Raising a lower bound with T1 and T2 operators, a few at a time: 4 electrons in 4 orbitals of CrH₂S₂ with its Cr–H3 bond stretched to 3.50 Å

CrH₂S₂, tetrahedral at the metal, with its Cr–H3 bond stretched from 1.65 to 3.50 Å. Bond lengths in Å: Cr–H2 1.65; Cr–S4, Cr–S5 2.05. We keep 4 electrons in 4 delocalized RHF/def2-SVP orbitals, named by their main parts, and freeze the other 54. Filled in the mean field: 1 = σ(S4–Cr–S5), 2 = s(H3) − p(S4) + p(S5). Empty: 3 = σ*(H3–Cr–S5) − σ*(H2–Cr–S4), 4 = σ*(H3–Cr–S5) + σ*(H2–Cr–S4).

Let a_p and b_p remove an up and a down electron from orbital p, and E_pq = a_p†a_q + b_p†b_q. Then H = Σ h_pq E_pq + ½ Σ (pq|rs) (E_pq E_rs − δ_qr E_ps) is defined by these rounded integrals, with h_pq = h_qp and (pq|rs) = (qp|rs) = (rs|pq). Any others are set to zero. That can drop small repulsion integrals, apart from their mean field, which we add to h. With that and the rounding, this H is only a model of the active space. Energies are in millihartree.
h11 = −1324, h22 = −985, h33 = −949, h44 = −1002, h12 = 6, h14 = −163, h23 = 22, h24 = 38, h34 = −26
(11|11) = 430, (11|22) = 210, (11|33) = 221, (11|44) = 379, (22|22) = 281, (22|33) = 272, (22|44) = 195, (33|33) = 283, (33|44) = 210, (44|44) = 364
(12|12) = 28, (13|13) = 34, (14|14) = 116, (23|23) = 142, (24|24) = 25, (34|34) = 36
(11|12) = −14, (11|14) = 121, (11|23) = −63, (11|24) = −26, (11|34) = 11, (22|12) = 8, (22|14) = 12, (22|23) = 75, (22|34) = 10, (33|12) = 11, (33|13) = −8, (33|14) = −3, (33|23) = 41, (33|24) = −3, (33|34) = 12, (44|12) = −25, (44|13) = 14, (44|14) = 86, (44|23) = −61, (44|24) = −9, (44|34) = −7
(12|13) = −29, (12|14) = −14, (12|24) = −19, (12|34) = 26, (13|14) = 8, (13|23) = 14, (13|24) = 25, (13|34) = −31, (14|23) = 15, (14|24) = −19, (14|34) = 12, (23|24) = 9, (23|34) = 4, (24|34) = −28

E₀ is the lowest energy of this finite-basis H for N↑ = 2 up and N↓ = 2 down electrons. Write u_p = a_p†a_p and d_p = b_p†b_p for the occupations. ⟨H⟩ is linear in the moments, the expectation values of normal-ordered products, which make up the reduced density matrices (RDMs). As H is real, we can take the state to be real, so that a product and its adjoint have the same moment. We also average every state over exchanging up and down, so that ⟨d1⟩ = ⟨u1⟩ and so on. Minimizing ⟨H⟩ over all values of the moments that meet a chosen set of necessary conditions is a semidefinite program, and gives a lower bound (the variational 2-RDM method, or bootstrap).

The N-representability conditions that we impose are:
- Sum rules: ⟨(N↑ − 2)X⟩ = ⟨(N↓ − 2)X⟩ = 0, where X is 1, a_p†a_q or b_p†b_q.
- The square O†O has ⟨O†O⟩ ≥ 0 for every real combination O of the operators in a chosen basis, so that their moment matrix ⟨A†B⟩ is positive semidefinite. It has a block for each way of changing N↑ and N↓, up to exchanging them: a†a (with b†b and 1), a†b, aa, ba, a†a†, a†b†, a and a†. Complete blocks give the P (pair), Q (hole pair) and G (particle–hole) conditions.

For a cubic operator O, the three-body terms cancel in the anticommutator {O†, O} = O†O + OO†, which we take as its square. So ⟨{O†, O}⟩ ≥ 0 is one more condition on the same moments (Erdahl). Cubic operators in the basis get blocks of their own, with entries ⟨{A†, B}⟩. The blocks are a†aa (with b†ba) and b†aa, which if complete give the T2 condition, and aaa and baa, which give T1.

This H is small enough to diagonalize, so we do that first. To make a trial state, we take the main kets of the exact lowest state, and optimize and round their amplitudes. This trial state, which we don't normalize, gives an upper bound. In its kets, pq creates the singlet pair a_p†b_q† + a_q†b_p†, and pp creates a_p†b_p†.
ψ = 200|11 22⟩ − 145|11 33⟩ − 48|22 44⟩ + 38|12 34⟩ + 35|33 44⟩ − 19|11 23⟩ + 19|14 23⟩ + 13|12 33⟩ + 11|13 22⟩ − 10|12 44⟩ − 7|13 44⟩ + 5|23 44⟩ − 4|14 22⟩ + 3|11 24⟩ − 3|22 34⟩ − 3|24 33⟩
Its energy is U ≈ −3272.064, and its correlation energy, counted from its first ket, is 149. The orbitals hold 1.82, 1.29, 0.72 and 0.17 electrons. By the gap we mean U minus the lower bound, and by a gain or loss a rise or fall of the lower bound. We also use E₀ to judge our progress and decide when to stop.

We start with every linear and quadratic operator in the basis. The bound is then −3276.29.

At each step we look for single operators or small groups that would rule out the current minimizer, and shortlist them, mainly by cheap estimates that use ψ. We try each candidate by solving again, and keep the one that raises the bound most per operator. Those that we show or work through are picked afterwards: the winner, and a sample that favours large gains and violations. Choices are made before rounding, and ties or very near ties are broken arbitrarily. Gains, losses and computed bounds follow from the rounded gaps, so a very small gain or loss shows as zero. Moments, matrix entries, weights and other diagnostics are each rounded from unrounded values, so they can disagree in the last digits, or show as zero when small. Numbers are computed in floating point unless they are called proved. Proved bounds are rounded outwards, and the windows between them come from the printed numbers, as do percentages. By the minimizer we mean the optimal moments, taken near their analytic centre if they aren't unique.

The dual solution is a certificate: it writes ⟨H⟩ as the bound plus nonnegative terms, such as weighted squares. A term's slack is its value in ψ, so the slacks add up to the gap and show where the bound, or ψ, falls short. In a tight certificate, an operator's square can therefore have a large weight only if the operator nearly annihilates ψ. A certificate's split into squares isn't unique, so squares that we quote in different places can come from different splits.

Step 1. The gap is 4.23. We try 22 candidates, and show 5.
Slack in each block or other part of the certificate, leaving out any that rounds to zero: a†a 1.23, a†b 1.21, aa 0.01, ba 0.85, a†a† 0.02, a†b† 0.91.
Terms with most slack, taking at most one from each block: the square of a1†b4 − 0.26 a4†b1 − 0.18 a2†b4 + 0.17 a1†b1 + … with weight 167 has 1.1; the square of a1†a4 − b1†b4 − 0.25 a4†a1 + 0.25 b4†b1 + … with weight 44 has 0.7; the square of b4a3 + b3a4 − 0.69 b4a2 − 0.69 b2a4 + … with weight 30 has 0.6.
Gains from some candidates: b1†a2a1, b3†a3a2 and b4†a4a2 → 0.11; b1†a4a1 and b2†a3a1 → 0.15; b3†a4a2 and b4†a4a1 → 0.35; b3a3a1 and b4a3a2 → 0.35; b3a4a1 and b4a4a2 → 0.17.
A larger group can help where its members can't. So when progress is slow, we may also add many of a block's operators at once, and repeatedly drop those that the certificate needs least. Of the groups along the way that are small enough for one step (never over 14) and keep over 15% of the gain that the pruning starts with, we take the one that gains most per operator. Blocks that are hardly violated or lack fewer than four operators are left out. A dash means that the operators added gain too little to be worth pruning, or that pruning left no such group. In block a†aa the pruning starts from only 64 of the missing operators.
block | lowest eigenvalue if complete | missing operators | gain from all | group left by pruning | its gain | per operator
a†aa | −0.045 | 88 | 4.11 | u1a3, a1†a4a3, a4†a3a1, u4a2, u4a3, d1a3, b1†b2a4, b1†b3a4, b4†b2a1, b4†b3a1, d4a2, d4a3 | 0.78 | 0.065
b†aa | −0.029 | 24 | 4.00 | b1†a2a1, b1†a4a2, b1†a4a3, b2†a3a2, b3†a3a2, b4†a2a1, b4†a3a1, b4†a4a2, b4†a4a3 | 2.89 | 0.32
baa | −0.029 | 24 | 4.00 | b1a2a1, b4a2a1, b1a3a1, b4a3a1, b2a4a1, b3a4a1, b4a4a2, b1a4a3, b4a4a3 | 2.89 | 0.32
We keep b1†a2a1, b1†a4a2, b1†a4a3, b2†a3a2, b3†a3a2, b4†a2a1, b4†a3a1, b4†a4a2 and b4†a4a3.

If a square averages to −v at the minimizer, forcing it up to zero should raise the bound by about kv²/2, where k is its stiffness. A new operator often gains more than that, since it allows other squares too. One extra solve gives the stiffness of every square: 1/k = gᵀ(∇²Φ)⁻¹g, where g is the gradient of that average with respect to the independent moments, and Φ = −μ Σ log det is the interior-point solver's barrier, summed over the blocks and scalar inequalities, at the central path's point with μ = gap/200.

Step 2. The gap is 1.337. We try 22 candidates, and show 8.
(a) The minimizer has ⟨a1†b2†b1a2⟩ = 0.010 (0.024 in ψ; coefficient 56 in ⟨H⟩, counting every term with this moment) and ⟨u2d3⟩ = 0.042 (0.020 in ψ). For A = b1†a3a1, B = b2†a3a2, C = b1†a4a2 and D = b4†a2a1,
⟨{A†, A}⟩ = ⟨u1⟩ + ⟨u1u3⟩ − ⟨u1d1⟩ − ⟨u1d3⟩ = 0.0127
⟨{A†, B}⟩ = −⟨a1†b2†b1a2⟩ = −0.00982, ⟨{B†, B}⟩ = ⟨u2⟩ + ⟨u2u3⟩ − ⟨u2d2⟩ − ⟨u2d3⟩ = 0.0421
⟨{A†, C}⟩ = ⟨a1†a3†a4a2⟩ = −0.0480, ⟨{B†, C}⟩ = −⟨a1†b3†b4a2⟩ = 0.0894, ⟨{C†, C}⟩ = ⟨u1⟩ − ⟨u1d2⟩ − ⟨u1d4⟩ + ⟨u2u4⟩ = 0.328
⟨{A†, D}⟩ = −⟨a1†b2†b3a4⟩ = 0.0636, ⟨{B†, D}⟩ = ⟨a1†b2†b4a3⟩ = −0.1196, ⟨{C†, D}⟩ = ⟨a1†b1†b4a4⟩ = −0.217, ⟨{D†, D}⟩ = ⟨u4⟩ + ⟨u1u2⟩ − ⟨u1d4⟩ − ⟨u2d4⟩ = 0.605
So O = A − 0.7B + 0.2C − 0.16D has ⟨{O†, O}⟩ = −0.0018, against 0.013 in ψ.
Adding b1†a3a1 would give the enlarged matrix the lowest eigenvalue −0.0066, whose eigenvector's square has stiffness 13000, which suggests a gain of 0.28. It gains 0.312.
(b) The minimizer has ⟨a2†b3†b4a3⟩ = −0.020 (−0.005 in ψ; coefficient 16 in ⟨H⟩) and ⟨d3a2†a4⟩ = 0.012 (−0.006 in ψ; coefficient −12 in ⟨H⟩). For A = b4†a4a2, B = b3†a3a2 and C = b3†a4a3,
⟨{A†, A}⟩ = ⟨u4⟩ + ⟨u2u4⟩ − ⟨u2d4⟩ − ⟨u4d4⟩ = 0.010
⟨{A†, B}⟩ = −⟨a3†b4†b3a4⟩ = −0.017, ⟨{B†, B}⟩ = ⟨u3⟩ + ⟨u2u3⟩ − ⟨u2d3⟩ − ⟨u3d3⟩ = 0.040
⟨{A†, C}⟩ = −⟨a2†b3†b4a3⟩ = 0.020, ⟨{B†, C}⟩ = −⟨u3a2†a4⟩ + ⟨d3a2†a4⟩ = 0.013, ⟨{C†, C}⟩ = ⟨u3⟩ + ⟨u3u4⟩ − ⟨u3d3⟩ − ⟨u3d4⟩ = 0.040
So O = A + 0.5B − 0.5C has ⟨{O†, O}⟩ = −0.014, against 0.0029 in ψ.
Adding b3†a4a3 would give eigenvalue −0.010 and stiffness 300, so we expect 0.015. It gains 0.041.
Gains from other candidates: b2†a3a1 → 0.017; b2†a4a2 → 0.115; b3†a3a1 → 0.029; b3†a4a1 → 0.015; b2a4a1, b2a3a2 and b3a4a2 → 0.022; b2a3a2 and b3a4a2 → 0.021.
We keep b1†a3a1.

Step 3. The gap is 1.025. We try 23 candidates, and show 8.
Terms with most slack: the square of b3†a3a2 − 0.84 b2†a3a2 − 0.5 b4†a4a3 + 0.47 b1†a2a1 + … with weight 98 has 0.17; the square of a1†b1† + 0.24 a1†b4† + 0.24 a4†b1† + 0.23 a4†b4† + … with weight 149 has 0.14.
The minimizer has ⟨a2†b3†b4a3⟩ = −0.019 (−0.005 in ψ; coefficient 16 in ⟨H⟩) and ⟨d3a2†a4⟩ = 0.010 (−0.006 in ψ; coefficient −12 in ⟨H⟩). For A = b4†a4a2, B = b3†a4a3 and C = b3†a3a2,
⟨{A†, A}⟩ = ⟨u4⟩ + ⟨u2u4⟩ − ⟨u2d4⟩ − ⟨u4d4⟩ = 0.010
⟨{A†, B}⟩ = −⟨a2†b3†b4a3⟩ = 0.019, ⟨{B†, B}⟩ = ⟨u3⟩ + ⟨u3u4⟩ − ⟨u3d3⟩ − ⟨u3d4⟩ = 0.035
⟨{A†, C}⟩ = −⟨a3†b4†b3a4⟩ = −0.019, ⟨{B†, C}⟩ = −⟨u3a2†a4⟩ + ⟨d3a2†a4⟩ = 0.013, ⟨{C†, C}⟩ = ⟨u3⟩ + ⟨u2u3⟩ − ⟨u2d3⟩ − ⟨u3d3⟩ = 0.042
So O = A − 0.6B + 0.5C has ⟨{O†, O}⟩ = −0.017, against 0.0043 in ψ.
Adding b3†a4a3 would give eigenvalue −0.012 and stiffness 340, so we expect 0.024. It gains 0.049.
Other candidates:
add | lowest eigenvector of the enlarged matrix | eigenvalue −v | eigenvector's square in ψ | k | kv²/2 | gain
b1†a3a2 | 0.8 b1†a3a2 − 0.3 b4†a4a2 − 0.3 b3†a3a2 − 0.3 b2†a3a2 + … | −0.0057 | 0.00027 | 780 | 0.013 | 0.050
b2†a2a1 | 0.7 b2†a3a2 + 0.6 b1†a3a1 + 0.4 b2†a2a1 + 0.1 b4†a4a2 + … | −0.0091 | 0.0023 | 260 | 0.011 | 0.030
b2†a4a1 | 0.7 b2†a4a1 + 0.5 b2†a3a2 + 0.4 b1†a3a1 − 0.4 b4†a4a3 + … | −0.0087 | 0.0015 | 190 | 0.007 | 0.014
b2†a4a2 | 0.7 b4†a4a2 + 0.5 b3†a3a2 − 0.5 b2†a4a2 − 0.1 b1†a3a1 + … | −0.011 | 0.0019 | 480 | 0.029 | 0.123
b3†a2a1 | 0.6 b1†a3a1 + 0.5 b1†a2a1 + 0.4 b3†a3a2 − 0.03 b3†a2a1 + … | −0.00045 | 0.0011 | 83000 | 0.008 | 0.024
b2a3a1, b4a3a1, b3a4a1 | 0.8 b4a3a1 − 0.5 b3a4a1 − 0.4 b2a3a1 | −0.010 | 0.0024 | 430 | 0.022 | 0.021
b2a3a2, b3a4a2 | 0.9 b2a3a2 + 0.4 b3a4a2 | −0.0070 | 0.0011 | 900 | 0.022 | 0.019
We keep b2†a4a2. The new certificate has b2†a4a2 in the square of b4†a4a2 + 0.9 b4†a4a3 − 0.54 b3†a3a2 − 0.13 b2†a4a2 + …, with weight 76, and its cross terms with b2†a4a2 supply 18 of the coefficient 36 of ⟨a2†b3†b2a4⟩ in ⟨H⟩.

Step 4. The gap is 0.902. We try 22 candidates, and show 10.
Slack by part: a†a 0.20, a†b 0.10, ba 0.18, a†b† 0.22, b†aa 0.20.
(a) The minimizer has ⟨u3a1†a2⟩ = −0.0270 (−0.0245 in ψ; coefficient −12 in ⟨H⟩). For A = b1†a3a2, B = b1†a3a1 and C = b1†a4a2,
⟨{A†, A}⟩ = ⟨u1⟩ − ⟨u1d2⟩ − ⟨u1d3⟩ + ⟨u2u3⟩ = 0.0008
⟨{A†, B}⟩ = −⟨d1a1†a2⟩ + ⟨u3a1†a2⟩ = −0.0032, ⟨{B†, B}⟩ = ⟨u1⟩ + ⟨u1u3⟩ − ⟨u1d1⟩ − ⟨u1d3⟩ = 0.0135
⟨{A†, C}⟩ = −⟨d1a3†a4⟩ + ⟨u2a3†a4⟩ = 0.0003, ⟨{B†, C}⟩ = ⟨a1†a3†a4a2⟩ = −0.050, ⟨{C†, C}⟩ = ⟨u1⟩ − ⟨u1d2⟩ − ⟨u1d4⟩ + ⟨u2u4⟩ = 0.34
So O = A + 0.5B + 0.07C has ⟨{O†, O}⟩ = −0.00082, against 0.0013 in ψ.
Adding b1†a3a2 would give eigenvalue −0.0021 and stiffness 8300, so we expect 0.018. It gains 0.042.
(b) The minimizer has ⟨u2d3⟩ = 0.036 (0.020 in ψ) and ⟨a2†b3†b4a3⟩ = −0.0081 (−0.0051 in ψ; coefficient 16 in ⟨H⟩). For A = b4†a4a2, B = b3†a3a2, C = b3†a4a3 and D = b4†a2a1,
⟨{A†, A}⟩ = ⟨u4⟩ + ⟨u2u4⟩ − ⟨u2d4⟩ − ⟨u4d4⟩ = 0.0103
⟨{A†, B}⟩ = −⟨a3†b4†b3a4⟩ = −0.0188, ⟨{B†, B}⟩ = ⟨u3⟩ + ⟨u2u3⟩ − ⟨u2d3⟩ − ⟨u3d3⟩ = 0.0421
⟨{A†, C}⟩ = −⟨a2†b3†b4a3⟩ = 0.0081, ⟨{B†, C}⟩ = −⟨u3a2†a4⟩ + ⟨d3a2†a4⟩ = 0.0050, ⟨{C†, C}⟩ = ⟨u3⟩ + ⟨u3u4⟩ − ⟨u3d3⟩ − ⟨u3d4⟩ = 0.034
⟨{A†, D}⟩ = −⟨u2a1†a4⟩ + ⟨d4a1†a4⟩ = 0.008, ⟨{B†, D}⟩ = ⟨a1†b3†b4a3⟩ = 0.022, ⟨{C†, D}⟩ = 0, ⟨{D†, D}⟩ = ⟨u4⟩ + ⟨u1u2⟩ − ⟨u1d4⟩ − ⟨u2d4⟩ = 0.59
So O = A + 0.5B − 0.3C − 0.03D has ⟨{O†, O}⟩ = −0.0019, against 0.00081 in ψ.
Adding b3†a4a3 would give eigenvalue −0.0039 and stiffness 3900, so we expect 0.030. It gains 0.105.
Gains from other candidates: b2†a2a1 → 0.038; b2†a3a1 → 0.038; b3†a3a1 → 0.047; b3†a4a1 → 0.088; b4†a4a1 → 0.039; b4†a3a2 → 0.063; b3a2a1 and b3a3a2 → 0.010; b2a4a1, b1a4a2 and b3a4a2 → 0.023.
We keep b3†a4a3.

Step 5. The gap is 0.797. We try 23 candidates, and show 10.
(a) The minimizer has ⟨a1†a4†a3a2⟩ = −0.011 (0.000 in ψ; coefficient 4 in ⟨H⟩) and ⟨d3a1†a3⟩ = 0.014 (0.002 in ψ; coefficient −32 in ⟨H⟩). For A = b3†a4a1, B = b1†a2a1, C = b3†a3a2 and D = b3†a4a3,
⟨{A†, A}⟩ = ⟨u3⟩ + ⟨u1u4⟩ − ⟨u1d3⟩ − ⟨u3d4⟩ = 0.0042
⟨{A†, B}⟩ = −⟨a1†b4†b2a3⟩ = −0.0001, ⟨{B†, B}⟩ = ⟨u1⟩ + ⟨u1u2⟩ − ⟨u1d1⟩ − ⟨u1d2⟩ = 0.013
⟨{A†, C}⟩ = ⟨a1†a4†a3a2⟩ = −0.0113, ⟨{B†, C}⟩ = ⟨a1†b3†b1a3⟩ = 0.022, ⟨{C†, C}⟩ = ⟨u3⟩ + ⟨u2u3⟩ − ⟨u2d3⟩ − ⟨u3d3⟩ = 0.042
⟨{A†, D}⟩ = ⟨u4a1†a3⟩ − ⟨d3a1†a3⟩ = −0.014, ⟨{B†, D}⟩ = 0, ⟨{C†, D}⟩ = −⟨u3a2†a4⟩ + ⟨d3a2†a4⟩ = −0.004, ⟨{D†, D}⟩ = ⟨u3⟩ + ⟨u3u4⟩ − ⟨u3d3⟩ − ⟨u3d4⟩ = 0.033
So O = A − 0.6B + 0.5C + 0.4D has ⟨{O†, O}⟩ = −0.013, against 0.0026 in ψ.
Adding b3†a4a1 would give eigenvalue −0.0083 and stiffness 210, so we expect 0.007. It gains 0.051.
(b) The minimizer has ⟨d2a1†a3⟩ = 0.016 (0.031 in ψ; coefficient 0 in ⟨H⟩) and ⟨a1†b2†b3a2⟩ = 0.008 (−0.003 in ψ; coefficient 0 in ⟨H⟩). For A = b1a4a2, B = b3a4a2 and C = b2a4a1,
⟨{A†, A}⟩ = 1 − ⟨u1⟩ − ⟨u2⟩ − ⟨u4⟩ + ⟨u1d2⟩ + ⟨u1d4⟩ + ⟨u2u4⟩ = 0.014
⟨{A†, B}⟩ = −⟨a1†a3⟩ + ⟨d2a1†a3⟩ + ⟨d4a1†a3⟩ = −0.017, ⟨{B†, B}⟩ = 1 − ⟨u2⟩ − ⟨u3⟩ − ⟨u4⟩ + ⟨u2u4⟩ + ⟨u2d3⟩ + ⟨u3d4⟩ = 0.031
⟨{A†, C}⟩ = ⟨a1†b2†b1a2⟩ = 0.022, ⟨{B†, C}⟩ = ⟨a1†b2†b3a2⟩ = 0.008, ⟨{C†, C}⟩ = 1 − ⟨u1⟩ − ⟨u2⟩ − ⟨u4⟩ + ⟨u1u4⟩ + ⟨u1d2⟩ + ⟨u2d4⟩ = 0.044
So O = A + 0.6B − 0.5C has ⟨{O†, O}⟩ = −0.011, against 0.0036 in ψ.
Adding b2a4a1, b1a4a2 and b3a4a2 would give eigenvalue −0.0070 and stiffness 450, so we expect 0.011. They gain 0.014, though none of them helps alone.
Gains from other candidates: b2†a2a1 → 0.030; b2†a4a1 → 0.024; b3†a3a1 → 0.049; b3†a4a2 → 0.043; b4†a4a1 → 0.038; b4†a3a2 → 0.034; b1a4a1 and b1a4a2 → 0.008; b3a3a2 and b4a3a2 → 0.004.
We keep b3†a4a1.

Step 6. The gap is 0.746. We try 22 candidates.
Terms with most slack: the square of b3a3 + 0.71 b2a2 + 0.68 b4a4 − 0.19 b4a1 + … with weight 96 has 0.11; the square of a1†b1† + 0.27 a1†b4† + 0.27 a4†b1† + 0.23 a4†b4† + … with weight 166 has 0.11; the square of b3†a3a2 − 0.82 b2†a3a2 + 0.55 b1†a2a1 − 0.55 b4†a4a3 + … with weight 92 has 0.11.
As a check, we then solve for each operator not yet in block b†aa, with these gains: b1†a4a1 → 0.052; b1†a3a2 → 0.079; b2†a2a1 → 0.019; b2†a3a1 → 0.017; b2†a4a1 → 0.030; b2†a4a3 → 0.015; b3†a2a1 → 0.015; b3†a3a1 → 0.030; b3†a4a2 → 0.043; b4†a4a1 → 0.046; b4†a3a2 → 0.052.
The best of these is also the best of our candidates. We keep b1†a3a2. To see why b1†a3a2 and b1†a4a3 go together, note that (b1†a3a2)†|11 24⟩ = (b1†a4a3)†|11 22⟩. These kets have amplitudes 3 and 200 in ψ, so they cancel in the adjoint of b1†a3a2 − 0.015 b1†a4a3. Its square averages to 0.00022 in ψ, against 0.00038 for b1†a3a2 alone. The new certificate has b1†a3a2 in the square of b1†a3a2 + 0.42 b3†a4a1 + 0.19 b3†a4a3 − 0.11 b2†a3a2 − 0.04 b1†a4a3 + …, with weight 93, and its cross terms with b1†a3a2 supply 21 of the coefficient 44 of ⟨d3a1†a2⟩ in ⟨H⟩.

Step 7. The gap is 0.667. We try 24 candidates, and show 9.
Slack by part: a†a 0.10, a†b 0.11, ba 0.14, a†b† 0.09, b†aa 0.23.
(a) The minimizer has ⟨a2†b3†b2a3⟩ = −0.017 (−0.005 in ψ; coefficient 284 in ⟨H⟩) and ⟨a1†b3†b4a3⟩ = 0.022 (0.012 in ψ; coefficient −124 in ⟨H⟩). For A = b3†a4a3, B = b2†a4a2 and C = b4†a4a1,
⟨{A†, A}⟩ = ⟨u3⟩ + ⟨u3u4⟩ − ⟨u3d3⟩ − ⟨u3d4⟩ = 0.0294
⟨{A†, B}⟩ = −⟨a2†b3†b2a3⟩ = 0.0174, ⟨{B†, B}⟩ = ⟨u2⟩ + ⟨u2u4⟩ − ⟨u2d2⟩ − ⟨u2d4⟩ = 0.0314
⟨{A†, C}⟩ = −⟨a1†b3†b4a3⟩ = −0.0223, ⟨{B†, C}⟩ = −⟨a1†b2†b4a2⟩ = 0.0104, ⟨{C†, C}⟩ = ⟨u4⟩ + ⟨u1u4⟩ − ⟨u1d4⟩ − ⟨u4d4⟩ = 0.0407
So O = A − 0.8B + 0.7C has ⟨{O†, O}⟩ = −0.0013, against 0.010 in ψ.
Adding b4†a4a1 would give eigenvalue −0.0036 and stiffness 4400, so we expect 0.029. It gains 0.052.
(b) The minimizer has ⟨u2d3⟩ = 0.032 (0.020 in ψ) and ⟨u2d4⟩ = 0.0623 (0.0606 in ψ). For A = b4†a3a2, B = b3†a3a2, C = b3†a4a1 and D = b2†a3a2,
⟨{A†, A}⟩ = ⟨u4⟩ + ⟨u2u3⟩ − ⟨u2d4⟩ − ⟨u3d4⟩ = 0.00648
⟨{A†, B}⟩ = ⟨a3†a4⟩ − ⟨d2a3†a4⟩ − ⟨d3a3†a4⟩ = −0.01382, ⟨{B†, B}⟩ = ⟨u3⟩ + ⟨u2u3⟩ − ⟨u2d3⟩ − ⟨u3d3⟩ = 0.0425
⟨{A†, C}⟩ = 0, ⟨{B†, C}⟩ = ⟨a1†a4†a3a2⟩ = −0.0042, ⟨{C†, C}⟩ = ⟨u3⟩ + ⟨u1u4⟩ − ⟨u1d3⟩ − ⟨u3d4⟩ = 0.0047
⟨{A†, D}⟩ = ⟨a2†a4⟩ − ⟨d2a2†a4⟩ − ⟨d3a2†a4⟩ = 0.0098, ⟨{B†, D}⟩ = ⟨a2†a3⟩ − ⟨d2a2†a3⟩ − ⟨d3a2†a3⟩ = 0.0028, ⟨{C†, D}⟩ = 0, ⟨{D†, D}⟩ = ⟨u2⟩ + ⟨u2u3⟩ − ⟨u2d2⟩ − ⟨u2d3⟩ = 0.044
So O = A + 0.4B + 0.3C − 0.2D has ⟨{O†, O}⟩ = −0.0010, against 0.0010 in ψ.
Adding b4†a3a2 would give eigenvalue −0.0014 and stiffness 26000, so we expect 0.025. It gains 0.097.
Gains from other candidates: b1†a4a1, b2†a3a1 and b3†a2a1 → 0.240; b2†a4a1 → 0.023; b2†a4a3 → 0.078; b3†a3a1 → 0.022; b3†a4a2 → 0.056; b2a4a1, b3a4a1 and b4a4a1 → 0.007; b1a3a2, b3a4a2 and b2a4a3 → 0.005.
We keep b4†a3a2.

Step 8. The gap is 0.570. We try 17 candidates, and show 8.
add | eigenvector | −v | in ψ | k | kv²/2 | gain
b1†a4a1, b2†a2a1, b2†a3a1, b3†a2a1, b3†a3a1 | 0.5 b3†a3a1 − 0.4 b1†a3a1 − 0.4 b2†a2a1 + 0.4 b1†a4a1 + … | −0.0041 | 0.0025 | 6900 | 0.058 | 0.301
b1†a4a1, b2†a2a1, b3†a3a1 | 0.6 b3†a3a1 + 0.5 b1†a4a1 − 0.4 b2†a2a1 − 0.2 b3†a3a2 + … | −0.0031 | 0.0023 | 4000 | 0.019 | 0.071
b2†a2a1 | 0.5 b3†a4a1 + 0.4 b1†a3a2 − 0.4 b2†a4a2 − 0.2 b2†a2a1 + … | −0.00031 | 0.00070 | 30000 | 0.001 | 0.015
b2†a4a3 | 0.6 b3†a4a3 − 0.5 b2†a4a2 + 0.3 b3†a4a1 + 0.08 b2†a4a3 + … | −0.00043 | 0.00013 | 210000 | 0.019 | 0.041
b3†a3a1 | 0.6 b4†a3a2 + 0.5 b3†a4a1 + 0.4 b1†a3a2 − 0.1 b3†a3a1 + … | −0.00014 | 0.00047 | 120000 | 0.001 | 0.007
b3†a4a2 | 0.6 b3†a4a3 − 0.6 b2†a4a2 − 0.4 b4†a4a2 + 0.2 b3†a4a2 + … | −0.00086 | 0.00014 | 49000 | 0.018 | 0.058
b4†a4a1 | 0.7 b3†a4a3 + 0.5 b4†a4a1 − 0.5 b2†a4a2 + 0.2 b4†a4a2 + … | −0.0027 | 0.0023 | 4600 | 0.017 | 0.049
b3a2a1, b2a3a1, b3a4a1, b4a3a2, b1a4a2 | 0.7 b3a2a1 + 0.5 b2a3a1 + 0.5 b4a3a2 − 0.2 b1a4a2 + … | −0.0022 | 0.0026 | 4600 | 0.011 | 0.011
We keep b1†a4a1, b2†a2a1, b2†a3a1, b3†a2a1 and b3†a3a1.

With 20 operators added, the bound is −3272.333 and the gap is 0.269. We stop here, because little is left to gain in this way.

To judge what completing one block would gain, we can add up kv²/2 over the negative eigenvectors that it would have at the last minimizer:
block | lowest eigenvalue | Σ kv²/2 | gain
a†aa | −0.0058 | 0.19 | 0.149
b†aa | −0.0018 | 0.017 | 0.040
aaa | 0 | 0 | 0.000
baa | −0.0018 | 0.017 | 0.040
Completing every cubic block would leave a gap of 0.120.

The sum-of-squares certificate for the conditions that we chose, rounded to rational numbers and verified in exact arithmetic, proves E₀ ≥ −3272.333. These are some of its main squares:
weight | operator | slack
345 | a1†b1† + 0.24 a4†b4† + 0.15 a1†b4† + 0.15 a4†b1† + … | 0.028
125 | a2†b2† + 0.7 a3†b3† + 0.31 a1†b2† + 0.31 a2†b1† + … | 0.051
192 | b1†a3a1 + 0.21 b1†a2a1 + 0.2 b3†a3a1 − 0.19 b2†a3a1 + … | 0.037
168 | b1†a2a1 + 0.34 b4†a4a2 + 0.25 b4†a4a3 − 0.19 b4†a3a2 + … | 0.026
114 | b4†a3a2 + 0.6 b1†a3a2 − 0.34 b3†a3a1 + 0.32 b3†a4a1 + … | 0.036
102 | b3†a3a2 − 0.95 b2†a3a2 − 0.52 b3†a3a1 + 0.5 b2†a2a1 + … | 0.036
Note that a1†b1†|22 44⟩ = a4†b4†|11 22⟩. These kets have amplitudes −48 and 200 in ψ, so they cancel in a1†b1† + 0.24 a4†b4†. Its square averages to 0.0010 in ψ, against 0.051 for a1†b1† alone.
Note that a2†b2†|11 33⟩ = a3†b3†|11 22⟩. These kets have amplitudes −145 and 200 in ψ, so they cancel in a2†b2† + 0.72 a3†b3†. Its square averages to 0.0032 in ψ, against 0.32 for a2†b2† alone.

With the trial state, we have proved −3272.333 ≤ E₀ ≤ −3272.063, a window of 0.270, or 0.18% of ψ's correlation energy. Our earlier diagonalization gave E₀ ≈ −3272.155, so the lower bound is off by 0.178 and the upper by 0.092.